Temple's bound with a proved gap for a 12-site piece of the triangular lattice in the Hubbard model

The sites, with one orbital each, lie on a triangular grid:

     1   2   3
   4       5   6   7
 8   9      10  11
          12

The 17 nearest-neighbour bonds are 1–2–3, 5–6–7, 8–9, 10–11, 1–4, 2–5, 3–5, 3–6, 4–8, 4–9, 5–10, 6–10, 6–11, 7–11 and 10–12. The Hamiltonian is H = −t Σ hᵢⱼ + U Σ nᵢ↑nᵢ↓, where hᵢⱼ = Σσ (c†ᵢσ cⱼσ + h.c.) hops along a bond. Here t = 1 and U = 4, so energies are in units of t.

With three electrons and total spin 1/2, this finite lattice model has 572 multiplets, with energies E₀ ≤ E₁ ≤ …. We bound E₀ from both sides, using only products of the Hamiltonian with vectors.

Bounds are rounded outwards: lower ones (including Temple's ρ) down, and upper ones (the mean energies) up. Differences and percentages come from the printed numbers.

Temple's inequality says that a state with mean energy m and variance σ² gives E₀ ≥ m − σ²/(ρ − m), provided that m < ρ ≤ E₁. It follows from ⟨(H − E₀)(H − ρ)⟩ ≥ 0. A Ritz value for E₁ is an upper bound, so it can't serve as ρ. But the repulsion is positive, so no level Eⱼ falls as U grows, and at U = 0 all are known. The one-electron levels are −3.4597, −2.2334, −1.7215, −0.7997, −0.5298, 0.4780, 0.7279, 1 (twice), 1.5040, 2 and 2.0342. Listing their occupations from the lowest up, the free doublets begin:

level | occupations | energy
E₀ | 21 | −9.1528
E₁ | 201 | −8.6409
E₂ | 12 | −7.9265
E₃ | 2001 | −7.7191
E₄ | 20001 | −7.4492
E₅–E₆ | 111 | −7.4146

The free E₁ gives ρ = −8.641, but at U = 4 the best trial state has m = −8.676143, which leaves little room. So start from E₂ ≥ −7.927 and raise U in steps, with the start and the steps planned from the numerical low spectrum up to the final U. Eⱼ ≥ x means that at most j levels lie below x, so finding i of them in a window under x leaves at most j − i below the window, there and at all larger U. Residuals verify each value to 10⁻⁴ (<0.01 s in all, without the planning).

U | known | eigenvalues found below that | conclusion
4 | E₂ ≥ −7.927 | −7.9360 | E₁ ≥ −7.937

So ρ = −7.937 is valid at U = 4. The trial states are Lanczos vectors grown from the free ground doublet, which has Σ⟨nᵢ↑nᵢ↓⟩ = 0.0009 + 0.0068 + 0.0153 + 0.0003 + 0.0374 + 0.0714 + 0.0042 + 2×0.00003 + 0.0288 + 0.0147 + 0.0002 ≈ 0.1801, and so m ≈ −9.1528 + 4×0.1801. The tridiagonal matrix begins with −8.43, 2.42, −2.65, −2.06, −2.36 on its diagonal and 1.54, 2.46, 2.57, 3.16 beside it. Lehmann's bound is Temple's for the vector of the same Krylov space that makes it highest. Widths are shares of the 0.244 that m gains in all.

Lanczos steps | m ≥ E₀ | σ² | ρ − m | Temple | width | Lehmann | width
0 | −8.432 | 2.363 | 0.495 | −13.3 | 1995% | −13.3 | 1995%
1 | −8.645 | 0.115 | 0.708 | −8.81 | 68% | −8.81 | 68%
2 | −8.666 | 0.0249 | 0.729 | −8.701 | 14% | −8.694 | 11%
3 | −8.6713 | 0.00846 | 0.7343 | −8.683 | 4.8% | −8.6790 | 3.2%
4 | −8.6732 | 0.00673 | 0.7362 | −8.6824 | 3.8% | −8.6768 | 1.5%
6 | −8.67565 | 0.00252 | 0.73865 | −8.6791 | 1.4% | −8.67620 | 0.23%
8 | −8.67610339 | 0.0001823 | 0.73910339 | −8.67636 | 0.11% | −8.676151 | 0.020%
10 | −8.6761399 | 0.000021 | 0.7391399 | −8.676169 | 0.012% | −8.676146 | 0.0025%
12 | −8.676143 | 0.0000023 | 0.739143 | −8.676147 | 0.0016% | −8.676145 | 0.00082%

Taking E₀ ≈ −8.676143, after one step the upper bound is off by 0.031 and Temple's by 0.13. The inequality allows the admixed states to sit at ρ, 0.739 above E₀, while their typical excitation energy σ²/(m − E₀) is 0.115/0.031 ≈ 3.7. Temple's last bound is −8.676147, and Lehmann's best gives −8.676145 ≤ E₀ ≤ −8.676143. This doublet is nondegenerate, with the next at least 0.739143 higher.